The ground-state spin of Mn₁₅ as a 15-site fragment of the kagome lattice

Sites 1…7, 9…15 are Mn²⁺ (s = 5/2); site 8 is Mn³⁺ (s = 2). H = Σ J Sᵢ·Sⱼ over 20 bonds (model values, cm⁻¹):
J = 6 on 1–2, 2–4, 4–7, 5–10, 6–11, 9–12, 12–14, 14–15
J = 4 on 2–3, 3–4, 5–9, 6–7, 7–11, 9–10, 12–13, 13–14
J = 2 on 4–8, 7–8, 8–9, 8–12
Without diagonalizing, which total spin from 0 to 37 has the least energy E(S)? M is the total Sᶻ.

Bounds are rounded outwards (lower ones down, upper ones up). Differences and the percentage come from the printed bounds.

Lieb–Mattis fails on the loop 2–3–4–2, with its 3 antiferromagnetic bonds. A best collinear state turns 2, 5, 6, 7, 9, 14 down and frustrates 3–4, 4–8, 5–9, 6–7, 8–12, 12–13, for an energy −540 + 2×120 = −300 and |M| = 7. Others tie with it at |M| = 2 and 3. A matrix-product state certifies E(3) ≤ −410.4. Any sector with a lower bound above that is out.

Split H − 16M into solvable pieces, whose minima add up to a lower bound. S(A) sums the spins on the sites A, and a ⊗ b → c gives the sizes of two spins and of their sum. M′ is a piece's own M:
  6 S₁·S₂ − 6M′ is least at 5/2 ⊗ 5/2 → 0: 6×(−8.75) − 6×0 = −52.5; likewise S₁₄·S₁₅
  2 S₄·S₇ is least at 5/2 ⊗ 5/2 → 0: 2×(−8.75) = −17.5; likewise S₉·S₁₂
  2 S₅·S₁₀ − 6M′ is least at 5/2 ⊗ 5/2 → 2: 2×(−5.75) − 6×2 = −23.5; likewise S₆·S₁₁
  2 S₄·S(2,7) is least at 5/2 ⊗ 5 → 5/2: 2×(−15) = −30; likewise S₁₂·S(9,14)
  2 S(2,3,4)² − 10M′ is least at spin 3/2: 2×3.75 − 10×(3/2) = −7.5; likewise S(12,13,14)²
  S(4,7,8)² − 6M′ is least at spin 2: 6 − 6×2 = −6; likewise S(8,9,12)²
  2 S(5,9,10)² − 10M′ is least at spin 3/2: 2×3.75 − 10×(3/2) = −7.5; likewise S(6,7,11)²
Bonds in several pieces get their full J: 4 + 2 = 6 on 2–4, 5–10; 3×2 = 6 on 4–7 (and bonds equivalent by symmetry). The pieces' fields total 6 on 1, 15; 10 + 6 = 16 on 2, 4, 5, 6, 7, 9, 10, 11, 12, 14; 10 on 3, 13; 2×6 = 12 on 8. The field missing on single spins costs at most 2×10×(5/2) + 2×6×(5/2) + 4×2 = 88. Subtract the squares' s(s+1) terms, 257. The sum is −2×52.5 − 2×17.5 − 2×23.5 − 2×30 − 2×7.5 − 2×6 − 2×7.5 − 88 − 257 = −634, so at M = S, E(S) ≥ −634 + 16S. That reaches −410.4 at S ≈ 13.98, and excludes S ≥ 14.

A moment bound minimizes ⟨H⟩ requiring only ⟨O†O⟩ ≥ 0 for spin polynomials O of a given degree (at degree 3, scalars and vectors on connected sites), and that S² acts as S(S+1) in the moments used. Optimality adds two facts about a sector's lowest state: ⟨[H, Sᵢ·Sⱼ×Sₖ]⟩ = 0, and ⟨[O, [H, O]]⟩ ≥ 0 for O = Σ c Sᵢ·Sⱼ. Certified bounds on E(S) (costs are for S = 3), with a dash where one wasn't run:
S | multiplets | degree 1 (43 moments, <0.1 s) ≥ | degree 2 (1771, 4 s) ≥ | + optimality (1771, 6 s) ≥ | + degree 3 (4229, 31 s) ≥ | trial ≤
0 | 2.6×10⁸ | −470.67 | −415.52 | −414.85 | −412.05 | −409.65
1 | 7.7×10⁸ | −470.67 | −415.63 | −414.94 | −412.07 | −410.04
2 | 1.2×10⁹ | −470.67 | −415.67 | −414.98 | −412.08 | −410.14
3 | 1.6×10⁹ | −470.67 | −415.69 | −414.99 | −412.08 | −410.40
4 | 1.9×10⁹ | −470.67 | −415.69 | −414.99 | −412.07 | −409.86
5 | 2.1×10⁹ | −470.67 | −415.68 | −414.96 | −412.01 | −409.37
6 | 2.2×10⁹ | −470.67 | −415.39 | −414.59 | −411.67 | −409.26
7 | 2.1×10⁹ | −470.67 | −414.10 | −413.28 | – | −408.93
8 | 2.0×10⁹ | −470.26 | −411.41 | −410.58 | – | −405.74
9 | 1.9×10⁹ | −468.59 | −407.20 | – | – | –
10 | 1.6×10⁹ | −465.59 | −401.44 | – | – | –
11 | 1.4×10⁹ | −461.20 | −394.08 | – | – | –
12 | 1.2×10⁹ | −455.37 | −384.98 | – | – | –
13 | 9.3×10⁸ | −448.08 | −373.64 | – | – | –
The spins not listed are already excluded.

Degree 1 removes none; degree 2 removes S = 9 to 13; optimality removes none; degree 3 removes none. E(3) is enclosed to 1.68 cm⁻¹ (0.41% of 410.4). The bounds don't decide among S = 0 to 8. The trial energy for S = 2 is 0.26 cm⁻¹ above that for 3, and E(2) is enclosed to 1.94.

Uncertified mean ⟨Sᶻᵢ⟩ at M = S = 3 in the last relaxation (trial state in brackets): 0.74 (1.24) on {1,15}, −0.63 (−1.07) on {2,14}, 1.23 (1.87) on {3,13}, −0.12 (−0.04) on {4,12}, 0.02 (−0.10) on {5,6,10,11}, −0.06 (0.42) on {7,9}, 0.62 (−1.44) on {8}. Over all sites they add up to M, apart from rounding.